Temple's bound for H₅⁴⁺ as a piece of the triangular lattice

Nuclei 1–5, each of charge 1, are fixed in the xy plane at (0,0), (1,1), (3,1), (5,1) and (7,1), with x in units of 1 and y in units of √3. An electron in ℝ³, at distances r₁, …, r₅ from them, has H = −½Δ − 1/r₁ − … − 1/r₅ in atomic units. We enclose its ground energy E from a trial function's mean ⟨H⟩ and variance σ².

Bounds are rounded outwards (lower ones down, upper ones up), and gaps come from the printed numbers. Each basis's ⟨H⟩ and Eckart's numerator are rounded up, and ρ and Eckart's denominator down.

The point group is Cs, and no two sites are equivalent. The distances, which the sums use unrounded, are
site | to 1 | to 2 | to 3 | to 4 | to 5 | others' charge/distance, summed | ⟨H⟩ in its 1s orbital
1 | 0 | 2 | 3.46 | 5.29 | 7.21 | 1.12 | −1.59
2 | 2 | 0 | 2 | 4 | 6 | 1.42 | −1.86
3 | 3.46 | 2 | 0 | 2 | 4 | 1.54 | −1.98
4 | 5.29 | 4 | 2 | 0 | 2 | 1.44 | −1.88
5 | 7.21 | 6 | 4 | 2 | 0 | 1.06 | −1.53

The ground state has no node, so the group leaves it unchanged, and all trial functions below are invariant too. If ρ is at most the next level of that symmetry, then ⟨(H−E)(H−ρ)⟩ ≥ 0, so E ≥ ⟨H⟩ − σ²/(ρ − ⟨H⟩) once ⟨H⟩ < ρ. Birman–Schwinger with N Sturmian shells on each of the 5 sites and a bounded tail certifies these floors under the first three such levels:
N | lowest | second | third | time
2 | −2.90 | −2.84 | −2.76 | 40 ms
4 | −2.24 | −2.08 | −1.89 | 50 ms
6 | −2.14 | −1.94 | −1.70 | 0.2 s
8 | −2.12 | −1.90 | −1.66 | 0.7 s
11 | −2.112 | −1.887 | −1.635 | 5.9 s
So take ρ = −1.89.

As a first trial function u, add up
2e^(−1.2r₁²);
6e^(−1.2r₂²);
3e^(−0.15r₃²) + 10e^(−1.2r₃²);
6e^(−1.2r₄²);
e^(−1.2r₅²).
With T = −½Δ and V = T − H, normalized u has ⟨T⟩ = 0.640, ⟨V⟩ = 2.678, ‖Tu‖² = 1.421, 2⟨Tu,Vu⟩ = 5.055 and ⟨V²⟩ = 8.422. So ⟨H⟩ is in [−2.039, −2.038] and σ² = ‖Hu‖² − ⟨H⟩² ≈ 1.421 − 5.055 + 8.422 − 4.156, from unrounded integrals, is at most 0.632, which gives E ≥ −2.039 − 0.632/0.148 ≥ −6.31.

Now give each site Gaussians with exponents 0.03×2.5ʲ, j = 0–31 for s, 1–10 for p, 1–6 for d and 2–4 for f, and keep their combinations of that symmetry; the interval integrals take 23 s. Temple uses the Ritz vector, and Lehmann's bound is Temple's maximized over the basis, which grows in j or in angular momentum, whichever gives the smaller σ². The split is the percentage of σ² within 0.1 of a site, from 0.1 to 1, and beyond 1 (uncertified).
basis | size | ⟨H⟩ | σ² ≤ | split | Temple | Lehmann | its gap/(−E)
s, j≤3 | 20 | −2.048 | 0.441 | 36/54/10 | −4.84 | −4.68 | 125%
s, j≤6 | 35 | −2.099 | 0.260 | 82/16/2 | −3.35 | −3.20 | 52%
s, j≤10 | 55 | −2.100 | 0.0612 | 77/13/10 | −2.40 | −2.38 | 13%
s, j≤15 | 80 | −2.1007 | 0.0190 | 27/41/32 | −2.191 | −2.182 | 3.9%
sp, j≤15 | 180 | −2.1061 | 0.00835 | 62/24/14 | −2.145 | −2.141 | 1.7%
sp, j≤20 | 205 | −2.1061 | 0.00384 | 16/53/31 | −2.124 | −2.121 | 0.71%
spd, j≤20 | 295 | −2.10667 | 0.000563 | 89/6/5 | −2.1093 | −2.1092 | 0.12%
spd, j≤25 | 320 | −2.106677 | 0.000122 | 51/28/21 | −2.10725 | −2.10713 | 0.022%
spd, j≤31 | 350 | −2.106677 | 7.38×10⁻⁵ | 19/47/34 | −2.10702 | −2.10692 | 0.012%
spdf, j≤31 | 410 | −2.1066816 | 3.58×10⁻⁵ | 30/44/26 | −2.106847 | −2.106778 | 0.0046%
In the last row Temple's bound is 3.58×10⁻⁵/0.217 ≈ 0.00016 under ⟨H⟩, and beats the Sturmian floor −2.112.

Raising the top exponent from 2.7×10⁶ to 2.7×10⁸ divides σ² by 4.6 and lifts Temple's bound by 0.0021, while the unrounded ⟨H⟩ moves by less than 10⁻⁹. A missing cusp costs variance in proportion to (charge × ψ)² at the site. The best ψ has |ψ| = 0.10 at {1}, |ψ| = 0.32 at {2}, |ψ| = 0.50 at {3}, |ψ| = 0.30 at {4} and |ψ| = 0.069 at {5}, which, counting every site, predicts shares of 2%, 22%, 55%, 20% and 1%; within 0.1 of the sites, the row spd, j≤20 has 3%, 22%, 54%, 20% and 1% (rounded to total 100%).

Leaving out some of the 410 functions moves the two unrounded bounds as follows:
left out | ⟨H⟩ rises by | Lehmann falls by
j>10 | 6.1×10⁻⁶ | 0.21
exponents up to 0.075 | 1.8×10⁻⁶ | 1.3×10⁻⁵
p | 0.00047 | 0.012
d | 0.00041 | 0.0093
f | 4.2×10⁻⁶ | 0.00014
those on {1} | 0.0013 | 0.0024
those on {2} | 0.0098 | 0.0097
those on {3} | 0.025 | 0.60
those on {4} | 0.0087 | 0.0076
those on {5} | 0.00048 | 0.0013

The second level's floor from N = 2, −2.84, is under E itself and can't serve as ρ. With ρ = −2.08 from N = 4, Temple's last gap would be 0.0013 in place of 0.00016. Lehmann's method with two levels under ρ = −1.64 gives E ≥ −2.106726. Its floor for the second level of this symmetry, with the second Ritz value, puts that level in [−1.879222, −1.879147], which is [0.22745, 0.22758] above E. By Eckart's inequality, at most (⟨H⟩ − E)/(ρ − E) ≤ 4.5×10⁻⁵/0.216 ≤ 0.00021 of the last Ritz vector's squared norm lies outside the true state. Altogether −2.106726 ≤ E ≤ −2.1066816.